Exact dimer ground states of a spin-(½, ½, 3/2, 3/2) chain with two dimers per cell

Each cell n ∈ ℤ has spins aₙ, bₙ, cₙ and dₙ of lengths ½, ½, 3/2 and 3/2 (ħ = 1), in that order. With Tₙ = aₙ + bₙ and Uₙ = cₙ + dₙ,

H = D + λV, D = Σₙ [0.5 Tₙ² + Uₙ²], V = Σₙ [cₙ·Tₙ + aₙ₊₁·Tₙ].

Singlets on these dimers have energy 0. Bracket the range −λ₋ ≤ λ ≤ λ₊ in which no state is lower.

Bounds are rounded outwards (lower ones down, upper ones up), but values after ≈ are rounded to the nearest. Percentages come from the printed bounds.

If C is a spin, or a sum of spins, outside a dimer of total spin T, and has length at most ℓ, then −r T²/2 ≤ C·T ≤ ℓ T²/2, with r = 1 for ℓ = ½ and ℓ + 1 otherwise, the triplet being the worst case. H ≥ 0 as long as each dimer's term in D pays for its terms in λV.

For λ > 0, the terms of V, grouped by dimer, obey (cₙ + aₙ₊₁)·Tₙ ≥ −3 Tₙ²/2, so λ₊ ≥ 1/3. H is also the sum of the translates of

0.5 T₁² + U₁² + λ[c₁·T₁ + a₂·T₁],

which on a₁…a₂ first turns negative at |λ| = 0.6013 for total spin ½, 1.1801 for 3/2, 3.3604 for 5/2 and 12.1169 for 7/2 (and no sooner for any other), so λ₊ ≥ 0.601.

Any state with ⟨λV⟩ < 0 wins once |λ| > ⟨D⟩/|⟨V⟩|. Trial states that gained little or nothing are left out. As a product state that repeats every two cells, couple b₁ + d₁ (spin 2) with c₁ to total spin ½, pointing up, so that ⟨b₁·c₁⟩ = −9/8, ⟨c₁·d₁⟩ = −27/8, ⟨bᶻ₁⟩ = 1/4, ⟨dᶻ₁⟩ = 3/4 and ⟨cᶻ₁⟩ = −1/2; likewise b₂ + d₂ with c₂, pointing down; point a₁ up and a₂ down. Per cell this has ⟨D⟩ = 13/8 and ⟨V⟩ = −7/4, so λ₊ ≤ 13/14 ≈ 0.9286. The best state of a finite run, with singlets elsewhere, gives λ₊ ≤ 0.7924 on a₁…b₂ (total spin 1) and 0.7238 on a₁…d₂ (1). Matrix-product states of bond dimension χ give λ₊ ≤ 1.1194/1.7760 ≤ 0.6303 (χ = 8) and 0.9629/1.5475 ≤ 0.6223 (χ = 16). Sharing each term among its copies in a cluster, equally or optimally, gives these lower bounds on λ₊:

best cluster tried of each length | equal shares | optimized | short of 0.6223 by | time
a₁…a₂ | 0.601 | 0.601 | 3.4% | 0.03 s
d₁…a₃ | 0.601 | 0.601 | 3.4% | 0.04 s
c₁…a₃ | 0.510 | 0.601 | 3.4% | 0.1 s
a₁…d₂ | 0.544 | 0.610 | 2.0% | 0.8 s
a₁…a₃ | 0.601 | 0.6129 | 1.5% | 4 s

So 0.6129 ≤ λ₊ ≤ 0.6223. The lower bound comes from the row a₁…a₃, and the upper from the state with χ = 16, by separate certificates that are not printed.

For λ < 0, the terms of −V, grouped by dimer, obey −(cₙ + aₙ₊₁)·Tₙ ≥ −2 Tₙ²/2, so λ₋ ≥ 1/2. H is also the sum of the translates of

0.5 T₁² + U₁² + λ[c₁·T₁ + a₂·T₁],

which on a₁…a₂ first turns negative at |λ| = 2.4090 for total spin ½, 0.8409 for 3/2, 2.0029 for 5/2 and 3.9228 for 7/2 (and no sooner for any other), so λ₋ ≥ 0.84.

As a product state that repeats every cell, couple b₁ + c₁ (spin 2) with d₁ to total spin ½, pointing up, so that ⟨b₁·d₁⟩ = −9/8, ⟨c₁·d₁⟩ = −27/8, ⟨bᶻ₁⟩ = 1/4, ⟨cᶻ₁⟩ = 3/4 and ⟨dᶻ₁⟩ = −1/2; point a₁ up. Per cell this has ⟨D⟩ = 13/8 and ⟨V⟩ = 3/2, so λ₋ ≤ 13/12 ≈ 1.0833. Finite runs give λ₋ ≤ 0.9711 on a₁…b₂ (total spin 1) and 0.9149 on a₁…d₂ (1). Matrix-product states give λ₋ ≤ 1.4075/1.6339 ≤ 0.8615 (χ = 4) and 1.3314/1.5598 ≤ 0.8536 (χ = 8). Clusters give these lower bounds on λ₋:

best cluster tried of each length | equal shares | optimized | short of 0.8536 by | time
a₁…a₂ | 0.840 | 0.840 | 1.6% | 0.03 s
d₁…a₃ | 0.840 | 0.840 | 1.6% | 0.04 s
c₁…a₃ | 0.715 | 0.840 | 1.6% | 0.1 s
a₁…d₂ | 0.728 | 0.8477 | 0.69% | 0.7 s
a₁…a₃ | 0.840 | 0.8485 | 0.60% | 3 s

So 0.8485 ≤ λ₋ ≤ 0.8536. The lower bound comes from the row a₁…a₃, and the upper from the state with χ = 8, by separate certificates that are not printed.